Two-electron density-matrix bounds for the H₉⁻ ring at 2 Å, (10e, 9o)

The 9 protons lie in order on a regular polygon with the side 2 Å. H is the Coulomb Hamiltonian of 10 electrons in the 9 natural orbitals of a ¹A₁ CASSCF/6-31G solution. This finite model is defined by its integrals in double precision, and its lower bounds say nothing about the continuum.

Orbitals (C2v labels; main atomic weights):
1 (a₁): σ
2 (a₁): σ; H5/H6 1s 39%, H2/H9 1s 26%, H1 1s 22%
3 (b₂): σ; H3/H8 1s 43%, H4/H7 1s 33%
4 (a₁): mixed; H3/H8 1s 38%, H5/H6 1s 25%, H1 1s 22%
5 (b₂): mixed; H2/H9 1s 42%, H4/H7 1s 33%
6 (a₁): σ*; H1/H4/H7 1s 66%, H2/H3/H5/H6/H8/H9 1s 33%
7 (b₂): σ*
8 (a₁): σ*; H2/H9 1s 39%, H3/H8 1s 26%, H1 1s 22%
9 (b₂): σ*; H5/H6 1s 43%, H4/H7 1s 33%

The determinant Φ with occupations |222220000⟩ lies at −4.2758 hartree. E is H's lowest singlet eigenvalue, in millihartree (mEh) from there, and −E will be called the correlation energy. How closely does each positivity condition bound E, and what does it forbid?

Energy bounds are rounded outwards (lower ones down, upper ones up). The gaps and percentages that follow come from the printed numbers, and are rounded down where marked ≥.

⟨H⟩ is linear in the one- and two-electron density matrices (the moments), so its minimum under conditions that every state obeys is a lower bound, here certified in interval arithmetic. The minimizing moments are called the optimum. With annihilators a, occupations n = a†a and their total N, ⟨B†B⟩ ≥ 0 for any linear combination B of monomials aa (D), a†a† (Q) or a†a (G). For aaa (T1) or a†aa (T2), the three-electron terms cancel in ⟨B†B + BB†⟩ ≥ 0. The moments are spin-invariant, and obey the sum rules ⟨X(N − 10)⟩ = ⟨XS_z⟩ = 0 for X = 1 or a†a. So the 10 electrons form 15 singlet and 30 triplet pairs, and the 8 holes 10 and 18. The 906 distinct moments fill blocks of these sizes.
operators | A₁ | B₂
D, Q, spin 0 | 25 | 20
D, Q, spin 1 | 16 | 20
G, spin 0 | 41 | 40
G, spin 1 | 41 | 40
T1, spin 1/2 | 120 | 120
T1, spin 3/2 | 40 | 44
T2, spin 1/2 | 365 | 364
T2, spin 3/2 | 160 | 164

H couples Φ by V = 98 mEh to a function with occupations |222111100⟩ that lies Δ = 404 above it, so those two alone reach about Δ/2 − √(V² + Δ²/4) = −23. Full CI (2,676 ¹A₁ functions) gives a state Ψ with the leading weights |222220000⟩ 0.467, |222111100⟩ 0.027, |212211100⟩ 0.021, |221121100⟩ 0.021, |122121010⟩ 0.015, |122210110⟩ 0.015 and occupations 1.783, 1.741, 1.741, 1.715, 1.715, 0.402, 0.402, 0.251, 0.251. With such a weight, Φ may lie well above the Hartree–Fock determinant, which would make relative gaps look smaller. Another singlet lies only about 56 mEh higher, so an optimum may resemble a mixture of states more than Ψ. Ψ proves E ≤ −290.98 and is numerically exact, so a lower bound's gap to that is its own slack. Among cheaper upper bounds, CISD (121 functions) gives −215, CISDT (541 functions) gives −222 and CISDTQ (1,395 functions) gives −281.0.

In the ladder, Pauli caps each spin orbital at one electron. An eigenvalue is the least value of a condition's mean square over B with coefficients of norm 1, and the last column has those below −10⁻⁵ of the next two conditions, at each optimum.
conditions | E ≥ | gap | gap over −E | seconds | eigenvalues
D | −3616 | 3325.02 | 1143% | 0.3 | Q −2.2, G −9.6
D+Pauli | −3452 | 3161.02 | 1086% | 0.3 | Q −1.0, G −7.0
DQ | −1642 | 1351.02 | 464% | 0.3 | G −2.6, T1 −0.50
DG | −414.0 | 123.02 | 42% | 0.4 | Q −0.095, T1 −0.11
DQG | −363.1 | 72.12 | 25% | 0.4 | T1 −0.074, T2 −0.10
DQG+T1 | −323.3 | 32.32 | 11% | 1.2 | T2 −0.023
DQG+T2 | −309.68 | 18.70 | 6.4% | 8.3 | T1 −0.0093
DQG+T1+T2 | −306.14 | 15.16 | 5.2% | 9.5 | –

D alone lets orbital 1 [σ] hold 3.65 electrons, and Pauli closes 4.9% of the D gap.

The D+Pauli optimum violates Q, for example on orbitals 2, 3 [σ]. For B = a†₂↑a†₃↑, B†B = (1−n₂↑)(1−n₃↑) = 1 − n₂↑ − n₃↑ + n₂↑n₃↑ has the mean 0.015 in Ψ, but −1.000 in that optimum. In all, Q closes 57% of the D+Pauli gap. Imposing this inequality alone gives E ≥ −3407, or 2.5% of the gain from Q. All of Q on these 2 orbitals gives E ≥ −3403, or 2.7% of that gain.

The DQ optimum violates G, for example on orbitals 8, 9 [σ*]. For B = a†₈↑a₉↑, B†B = (1−n₈↑)n₉↑ = n₉↑ − n₈↑n₉↑ has the mean 0.111 in Ψ, but −0.735 in that optimum. In all, G closes 95% of the DQ gap. Imposing this inequality alone gains next to nothing. All of G on these 2 orbitals gains next to nothing.

The DG optimum violates Q, for example on orbitals 2, 3 [σ] and 7 [σ*]. Take B₁ = a†₇↑a†₇↓, B₂ = a†₃↑a†₃↓ and B₃ = a†₂↑a†₂↓.
rounded mean of | Ψ | DG
B₁†B₁ = (1−n₇↑)(1−n₇↓) = 1 − n₇↑ − n₇↓ + n₇↑n₇↓ | 0.689 | 0.670
B₂†B₂ = (1−n₃↑)(1−n₃↓) = 1 − n₃↑ − n₃↓ + n₃↑n₃↓ | 0.043 | 0.042
B₃†B₃ = (1−n₂↑)(1−n₂↓) = 1 − n₂↑ − n₂↓ + n₂↑n₂↓ | 0.043 | 0.042
B₁†B₂ = a₇↓a₇↑a†₃↑a†₃↓ = a†₃↑a†₃↓a₇↓a₇↑ | −0.066 | −0.099
B₁†B₃ = a₇↓a₇↑a†₂↑a†₂↓ = a†₂↑a†₂↓a₇↓a₇↑ | −0.066 | −0.099
B₂†B₃ = a₃↓a₃↑a†₂↑a†₂↓ = a†₂↑a†₂↓a₃↓a₃↑ | 0.008 | −0.048
For B = B₁ + 3B₂ + 3B₃, the last column gives ⟨B†B⟩ = 0.670 + 9×0.042 + 9×0.042 − 6×0.099 − 6×0.099 − 18×0.048 = −0.626, against 0.815 in Ψ. In all, Q closes 41% of the DG gap. Imposing this 3×3 block alone gains next to nothing. All of Q on these 3 orbitals gains next to nothing.

The DQG optimum violates T1, for example on orbitals 4, 5 [mixed] and 6, 7, 8 [σ*]. Take B₁ = a₈↑a₇↑a₆↑ and B₂ = a₈↑a₅↑a₄↑ (braces are anticommutators).
rounded mean of | Ψ | DQG
{B₁†, B₁} = n₆↑n₇↑n₈↑ + (1−n₆↑)(1−n₇↑)(1−n₈↑) = 1 − n₆↑ − n₇↑ − n₈↑ + n₆↑n₇↑ + n₆↑n₈↑ + n₇↑n₈↑ | 0.559 | 0.566
{B₂†, B₂} = n₄↑n₅↑n₈↑ + (1−n₄↑)(1−n₅↑)(1−n₈↑) | 0.078 | 0.025
{B₁†, B₂} = [n₈↑ + (1−n₈↑)]a†₆↑a†₇↑a₅↑a₄↑ = a†₆↑a†₇↑a₅↑a₄↑ | −0.088 | −0.129
In the last column the cross term's size exceeds the Cauchy–Schwarz limit √(0.566×0.025) = 0.119. For B = B₁ + 4B₂, ⟨B†B + BB†⟩ = 0.566 + 16×0.025 − 8×0.129 = −0.066, against 1.103 in Ψ. In all, T1 closes 55% of the DQG gap. Imposing this 2×2 block alone gains next to nothing. All of T1 on these 5 orbitals gains next to nothing.

The DQG optimum violates T2, for example on orbitals 6, 7, 8, 9 [σ*]. Take B₁ = a†₉↓a₈↑a₇↑, B₂ = a†₈↓a₉↑a₇↑ and B₃ = a†₉↓a₉↑a₆↑.
rounded mean of | Ψ | DQG
{B₁†, B₁} = n₇↑n₈↑(1−n₉↓) + (1−n₇↑)(1−n₈↑)n₉↓ = n₉↓ + n₇↑n₈↑ − n₇↑n₉↓ − n₈↑n₉↓ | 0.072 | 0.051
{B₂†, B₂} = n₇↑(1−n₈↓)n₉↑ + (1−n₇↑)n₈↓(1−n₉↑) | 0.072 | 0.051
{B₃†, B₃} = n₆↑n₉↑(1−n₉↓) + (1−n₆↑)(1−n₉↑)n₉↓ | 0.050 | 0.018
{B₁†, B₂} = −[n₇↑ + (1−n₇↑)]a†₈↑a†₈↓a₉↓a₉↑ = −a†₈↑a†₈↓a₉↓a₉↑ | −0.010 | −0.019
{B₁†, B₃} = [(1−n₉↓) + n₉↓]a†₇↑a†₈↑a₉↑a₆↑ = a†₇↑a†₈↑a₉↑a₆↑ | 0.001 | 0.023
{B₂†, B₃} = −[n₉↑ + (1−n₉↑)]a†₇↑a†₉↓a₈↓a₆↑ = −a†₇↑a†₉↓a₈↓a₆↑ | −0.001 | 0.021
For B = B₁ + B₂ − 2B₃, the last column gives ⟨B†B + BB†⟩ = 0.051 + 0.051 + 4×0.018 − 2×0.019 − 4×0.023 − 4×0.021 = −0.040, against 0.324 in Ψ. In all, T2 closes 74% of the DQG gap. Imposing this 3×3 block alone gains next to nothing. All of T2 on these 4 orbitals gives E ≥ −362.2, or 1.7% of the gain from T2.

T2 closes 53% of the DQG+T1 gap. Its eigenvalue −0.023 at that optimum belongs to B = 0.16 n₆↓a₃↑ + 0.16 n₇↓a₃↑ + 0.15 a†₆↓a₇↓a₄↑ + 0.15 n₆↓a₅↑ + 0.15 a†₇↓a₆↓a₄↑ + …

The optima's moments, here and above, are uncertified. In this selection, n with no arrow counts both spins, and S is an orbital's spin.
rounded mean of | Ψ | DQG+T1+T2 | DQG+T1 | DQG | DQ
n₁ | 1.783 | 1.775 | 1.761 | 1.771 | 1.482
n₂, n₃ | 1.741 | 1.741 | 1.753 | 1.732 | 1.259
n₄, n₅ | 1.715 | 1.631 | 1.640 | 1.600 | 1.000
n₆, n₇ | 0.402 | 0.483 | 0.492 | 0.515 | 1.000
n₈, n₉ | 0.251 | 0.257 | 0.234 | 0.268 | 1.000
a†₆↑a†₆↓a₄↓a₄↑ | −0.108 | −0.103 | −0.096 | −0.132 | −0.333
a†₈↑a†₈↓a₁↓a₁↑ | −0.078 | −0.077 | −0.083 | −0.064 | 0.119
a†₈↑a†₈↓a₂↓a₂↑ | −0.067 | −0.068 | −0.074 | −0.086 | −0.127
S₆·S₈ | −0.040 | −0.039 | −0.039 | −0.044 | −0.433
S₂·S₄ | −0.035 | −0.031 | −0.025 | −0.016 | 0.066

So −306.14 ≤ E ≤ −290.98. CISD provably holds at least 215/363.1 ≥ 59.2% of the correlation energy by DQG, and 215/306.14 ≥ 70.2% by DQG+T1+T2.